Bounding an observable with 2-RDM conditions: one C=C bond and one lone pair of the anion [CH2-]C=[SiH2] with its H4–C1–C2–Si dihedral at 30°

The anion C₂H₅Si⁻ (SMILES [CH2-]C=[SiH2], with its heavy atoms numbered from the left), turned about its C1–C2 bond so that the dihedral H4–C1–C2–Si is 30° (from 11°). Bond lengths in Å: C1–C2 1.34. We keep 6 electrons in 5 localized RHF/6-31G orbitals, and freeze the other 26. Filled in the mean field: 1 = σ(C1–C2), 2 = sp(Si), 3 = π(C1–C2). Empty: 4 = π*(C1–C2), 5 = σ*(C1–C2).

H = Σ h_pq E_pq + ½ Σ (pq|rs)(E_pq E_rs − δ_qr E_ps), where E_pq = a_p†a_q + b_p†b_q, and a and b annihilate up and down electrons. Our bounds are for this finite model, defined by these rounded integrals, with h_pq = h_qp, (pq|rs) = (qp|rs) = (rs|pq) and all others zero. Repulsion integrals under 2 were replaced by their mean field. All energies are in millihartree.
h11 = −2791, h22 = −1279, h33 = −1967, h44 = −1720, h55 = −1497, h12 = 9, h13 = −16, h14 = 5, h15 = 17, h23 = −66, h24 = 145, h25 = −9, h34 = 49, h45 = −16
(11|11) = 750, (11|22) = 205, (11|33) = 505, (11|44) = 506, (11|55) = 677, (22|22) = 396, (22|33) = 197, (22|44) = 221, (22|55) = 205, (33|33) = 446, (33|44) = 446, (33|55) = 490, (44|44) = 485, (44|55) = 514, (55|55) = 664
(13|13) = 62, (14|14) = 25, (15|15) = 144, (23|23) = 7, (24|24) = 22, (34|34) = 129, (35|35) = 26, (45|45) = 40
(11|12) = −4, (11|15) = −3, (11|23) = 5, (11|24) = −59, (11|25) = 3, (11|34) = −6, (11|45) = −2, (22|13) = 9, (22|14) = −2, (22|15) = −19, (22|23) = 4, (22|24) = 43, (22|34) = −31, (22|45) = 5, (33|12) = −2, (33|13) = −2, (33|15) = 14, (33|24) = −51, (33|25) = 2, (33|34) = 18, (33|45) = −2, (44|12) = −2, (44|15) = −23, (44|23) = 10, (44|24) = −52, (44|25) = 2, (44|34) = −28, (44|45) = −2, (55|12) = −3, (55|15) = −4, (55|23) = 5, (55|24) = −60, (55|25) = 2, (55|34) = −5, (55|45) = −2
(12|14) = −4, (12|35) = −4, (13|14) = −5, (13|24) = 3, (13|25) = −7, (13|35) = 5, (13|45) = 45, (14|35) = 25, (14|45) = −7, (15|23) = −20, (15|34) = 104, (23|24) = −2, (23|34) = −26, (24|45) = 2, (25|45) = −6

We want two-sided bounds on A = E32, the one-electron density matrix element between sp(Si) and π(C1–C2), in the lowest singlet. Which conditions matter for it? The variational 2-RDM (two-electron reduced density matrix) lower bound, or bootstrap, is a semidefinite program. Its unknowns are the one- and two-body moments (expectation values), and it minimizes ⟨H⟩ under conditions that the true state meets. The moments that it finds, the minimizer, need not be those of any state. They can be taken real, and averaged over spin rotations. We start with the sum rules ⟨N⟩ = 6, ⟨E_pq N⟩ = 6⟨E_pq⟩ and ⟨S²⟩ = 0, and with ⟨O†O⟩ ≥ 0 for every O that removes two electrons (the P condition), adds two (Q) or moves one (G). To bound A, we minimize ⟨A⟩ or ⟨−A⟩ instead, with the ceiling ⟨H⟩ ≤ −7039.41, which is just above the energy of the trial state. At each step we try further conditions, going on to larger ones, up to a limit, if none gains much. We shortlist them by their results, and from that list keep the cheapest that narrows the range at least three quarters as much as the best. Tables also give the gain in the energy bound.

For orbital 1, say, α1 = a1†a1, β1 = b1†b1, α1′ = 1 − α1, n1 = E11, m1 = 2 − n1, S1 is its spin, and s1 and d1 project on single and double occupation. A configuration lists the number of electrons in each orbital. We compare with a trial state, here the lowest singlet eigenvector, at −7039.413. Its main configurations, with their weights rounded down, are 22200 95.8%, 22020 2.8%, 12111 0.79%, 02202 0.26%, 22110 0.10%, 21210 0.06%. Numbers are computed in floating point unless they are called proved. Proved bounds are rounded outwards. Unproved energies and gains can be off by 1 in their last digit, as we round them so that they add up. Working uses the printed numbers, an expectation value given without working uses the unrounded moments, and a 0 may be a small number rounded.

The trial state has ⟨A⟩ = 0.00442. Adding λA to H, made Hermitian, would change its energy by λ⟨A⟩ − ½χλ² to second order, with χ = 0.0531 per hartree. So actual states with a small extra energy g can shift ⟨A⟩ by about √(2χg). P, Q and G bound the energy by −7040.440, which is g = 1.030 below the ceiling, and that suggests a range of ±0.01046. Diagonalizing H + λA for all λ shows that actual singlet states within that g shift it by −0.01029 and +0.01116 at most.

Step 1. The range is −0.00577 to 0.01607, a width of 0.02184. We always look at the end that is further from the trial state's value. Here that is the upper end, the minimizer of ⟨−A⟩. We show a few of the moments, rounded, in units of 10⁻⁴. We mostly pick ones that differ a lot from the trial state's, or that A or a test below depends on.
moment | meaning | trial state | minimizer
d5 | σ*(C1–C2) doubly occupied | 30 | 37
m3 | holes in π(C1–C2) | 663 | 802
n4 | electrons in π*(C1–C2) | 676 | 846
S1·S4 | spin correlation of σ(C1–C2) and π*(C1–C2) | 20 | 26
E32 | an electron from sp(Si) to π(C1–C2) | 44 | 161
E43² | a pair from π(C1–C2) to π*(C1–C2) | −3300 | −3591
E42E43 | electrons from sp(Si) to π*(C1–C2) and from π(C1–C2) to π*(C1–C2) | 180 | 675
Against the trial state, the minimizer changes the terms of H that move no electrons by +6.78. Among the others, it saves most on moving a pair from π(C1–C2) to π*(C1–C2) (−3.75), then a pair from σ(C1–C2) to σ*(C1–C2) (−1.34).

In the first two steps we search separately for broken equations ⟨[H, E_pq]⟩ = 0, and may reserve a numbered test for one of them, even if other kinds of test promise more. To find the other numbered tests, we scan thousands of simple inequalities at the minimizer, and pick a few that it breaks, favouring short ones with a large estimated gain.

(1) An eigenstate's energy doesn't change to first order when π(C1–C2) is rotated into sp(Si), so ⟨[H, E23]⟩ = 0. We write out the commutator's largest terms, with the moments as plain numbers, and add the others last.
⟨[H, E23]⟩ = ⟨−107 E42E43 − 225 E32n4 + 52 m3 + 235 m3E32 − 107 E42E34 + 100 E32 − 10 m3n4 + …⟩ = −107(0.0675) − 225(0.0303) + 52(0.0802) + 235(0.0127) − 107(−0.0177) + 100(0.0161) − 10(0.1525) + (−1.38) ≈ −6.29, which is impossible.

(2) The spin of π*(C1–C2) can couple to σ(C1–C2) only while that holds one electron, and S1·S4 is −¾ in a singlet and ¼ in a triplet. So S1·S4 ≤ ¼ s1.
⟨¼ s1 − S1·S4⟩ = ¼(73) − 26 = −7.75, which is impossible. The trial state gives 0.6.

(3) The spin of σ*(C1–C2) can't pair fully with σ(C1–C2) and π*(C1–C2) at once. They have spin j ≤ 1, and its product with a spin ½ is at least −(j + 1)/2. So S5·(S1 + S4) ≥ −s5.
⟨s5 + S1·S5 + S4·S5⟩ = 75 + (−43) + (−39) = −7, which is impossible. The trial state gives 0.6.

Erdahl's T1 condition is ⟨O†O + OO†⟩ ≥ 0 for any sum O of products of three annihilators. The three-body terms cancel. T2 is like T1, but for products of a creator followed by two annihilators. Three sets in braces give the orbitals for each of O's three factors. Doublet or quartet limits O to that spin. A triangle inequality says that the probabilities of an occupation pattern on three spin orbitals and of its opposite have a nonnegative sum. The Brillouin conditions are ⟨[H, E_pq]⟩ = 0, which holds in any eigenstate.
A condition's cost is its number of Lagrange multipliers: one for an equation or inequality, and r(r + 1)/2 for each spin block with r rows, which makes 1000 for P, Q and G.
To search for good orbitals for a type of condition, we estimate the gains of many choices for the end that we look at, solve with up to three of the most promising, and list the best for that end. Other candidates may just take the orbitals of a numbered test. In all we solve with 12 conditions, and list 8.
condition | cost | energy gain | least ⟨A⟩ | greatest ⟨A⟩ | width
(3) alone | 1 | 0.033 | −0.00553 | 0.01578 | 0.02131
(1) alone | 1 | 0.000 | −0.00036 | 0.01086 | 0.01122
Brillouin conditions | 10 | 0.000 | 0.00009 | 0.01032 | 0.01023
(2) for every choice of orbitals | 20 | 0.035 | −0.00552 | 0.01577 | 0.02129
T2 on {4,5}†{5}{1,3} | 46 | 0.160 | −0.00481 | 0.01495 | 0.01976
quartet T1 | 55 | 0.000 | −0.00577 | 0.01607 | 0.02184
T1 on {1,5}{1,3,4}{3,4,5} | 181 | 0.622 | −0.00201 | 0.01219 | 0.01420
all triangle inequalities | 240 | 0.000 | −0.00576 | 0.01605 | 0.02181
The Brillouin conditions close 0% of the energy gap, but 53% of the range. We keep (1) alone.

Step 2. We look at the upper end, the minimizer of ⟨−A⟩.
moment | meaning | trial state | minimizer
n4 | electrons in π*(C1–C2) | 676 | 890
S3·S5 | spin correlation of π(C1–C2) and σ*(C1–C2) | 19 | 27
E32 | an electron from sp(Si) to π(C1–C2) | 44 | 109
E43 | an electron from π(C1–C2) to π*(C1–C2) | −367 | −623
E43² | a pair from π(C1–C2) to π*(C1–C2) | −3300 | −3732

(4) An eigenstate's energy doesn't change to first order when π(C1–C2) is rotated into π*(C1–C2), so ⟨[H, E43]⟩ = 0.
⟨[H, E43]⟩ = ⟨577 E43 − 46 E43² − 37 E51E43 + 346 E51 − 258 E43m3 − 219 E43n4 + 23 m3n4 + …⟩ = 577(−0.0623) − 46(−0.3732) − 37(−0.1582) + 346(0.0168) − 258(0.0175) − 219(0.0186) + 23(0.1619) + (−2.67) ≈ −14.65, which is impossible.

(5) W = S1·S5 − 3 S3·S5 vanishes unless σ*(C1–C2) has an unpaired electron. If only orbital 1 has one too, W ≥ −¾, and if only 3 has, W ≥ −¾. If both have, W is −½ in the quartet and ½ ± ½√13 in the doublets. So, rounding down, W ≥ −(11/8) s5.
⟨(11/8) s5 + S1·S5 − 3 S3·S5⟩ = (11/8)(80) + (−44) − 3(27) = −15, which is impossible. The trial state gives 7.7.

Braces limit O to some orbitals.
We solve with 14 conditions, and list 7.
condition | cost | energy gain | least ⟨A⟩ | greatest ⟨A⟩ | width
(4) alone | 1 | 0.000 | −0.00002 | 0.01034 | 0.01036
Brillouin conditions | 10 | 0.000 | 0.00009 | 0.01032 | 0.01023
T2 on {1,2} | 39 | 0.000 | −0.00036 | 0.01086 | 0.01122
quartet T2 on {1,4,5} | 45 | 0.120 | 0.00002 | 0.01061 | 0.01059
(5) for every choice of orbitals | 60 | 0.014 | −0.00026 | 0.01075 | 0.01101
T1 on {1,4}{1,3,5}{3,4,5} | 181 | 0.574 | 0.00104 | 0.00857 | 0.00753
T1 on {1,3,4,5} | 220 | 0.626 | 0.00112 | 0.00842 | 0.00730
The Brillouin conditions close 0% of the energy gap, and 9% of the range. We keep T1 on {1,4}{1,3,5}{3,4,5}.

Step 3. We look at the upper end, the minimizer of ⟨−A⟩. The unit is now 10⁻⁵.
moment | meaning | trial state | minimizer
m3 | holes in π(C1–C2) | 6631 | 7779
n4 | electrons in π*(C1–C2) | 6757 | 8016
m3n4 | holes in π(C1–C2) times electrons in π*(C1–C2) | 12295 | 14528
E32 | an electron from sp(Si) to π(C1–C2) | 442 | 857
E43² | a pair from π(C1–C2) to π*(C1–C2) | −33000 | −35738

(6) This tests the amplitude for moving two electrons from π(C1–C2) and π*(C1–C2) to σ(C1–C2) and σ*(C1–C2) with the T1 operators u = a1a5b5, v = a3a4b5 and w = b2a4a5, writing (u,v) for ⟨u†v + vu†⟩.
(u,u) = ⟨α1α5β5 + α1′α5′β5′⟩ = ⟨α1′ − α1′α5 − α1′β5 + α5β5⟩ = 30
(v,v) = ⟨α3α4β5 + α3′α4′β5′⟩ = ⟨α3′ − α3′α4 − α3′β5 + α4β5⟩ = 118
(w,w) = ⟨β2α4α5 + β2′α4′α5′⟩ = ⟨β2′ − β2′α4 − β2′α5 + α4α5⟩ = 160
(u,v) = ⟨a1†a5†a4a3⟩ = −56
(u,w) = ⟨a1†b5†b2a4⟩ = −37
(v,w) = ⟨−a3†b5†b2a5⟩ = 4
For O = 6u + 3v + w, (O,O) = 36(30) + 9(118) + 160 + 36(−56) + 12(−37) + 6(4) = −134, which is impossible. The trial state gives 141.

T2′ extends T2 by letting each of its two squares add its own single annihilators, on any of the same orbitals, to O. We can ask that a few orbitals have a positive reduced density matrix, with only the electron numbers and spins that the other orbitals can complete. Its higher moments are new unknowns, shared with any other condition on those orbitals. The stability condition is ⟨[O†, [H, O]]⟩ ≥ 0 for every combination O of the E_pq, which keeps N and S and so can't lower the energy.
We solve with 12 conditions, and list 9.
condition | cost | energy gain | least ⟨A⟩ | greatest ⟨A⟩ | width
(6) alone | 1 | 0.000 | 0.00104 | 0.00855 | 0.00751
(6) with any coefficients | 6 | 0.000 | 0.00107 | 0.00855 | 0.00748
Brillouin conditions | 10 | 0.001 | 0.00131 | 0.00824 | 0.00693
T2′ on {1,2} | 81 | 0.000 | 0.00104 | 0.00857 | 0.00753
T1 on {1,5}{1,4,5}{3,4,5} | 146 | 0.029 | 0.00109 | 0.00849 | 0.00740
all triangle inequalities | 240 | 0.000 | 0.00104 | 0.00857 | 0.00753
stability condition | 325 | 0.000 | 0.00104 | 0.00857 | 0.00753
density matrix of {1,3,4,5} | 475 | 0.386 | 0.00286 | 0.00596 | 0.00310
doublet T1 on {1,5}{1,2,3,4}{2,3,4,5} | 528 | 0.150 | 0.00172 | 0.00758 | 0.00586
We keep the density matrix of {1,3,4,5}.

For comparison, we add whole conditions to P, Q and G in place of ours.
condition | cost | energy gap | width | width with the Brillouin conditions too
all of T1 | 875 | 0.280 | 0.01106 | 0.00505
all of T2′ | 10455 | 0.005 | 0.00192 | 0.00087

For the conditions that we kept, the Lagrange multipliers write A and −A as constants plus terms with nonnegative expectation values (sum-of-squares certificates, too long to print). Rounding them and the trial state, checking in exact arithmetic and rounding the result outwards proves 0.00285 ≤ ⟨A⟩ ≤ 0.00596.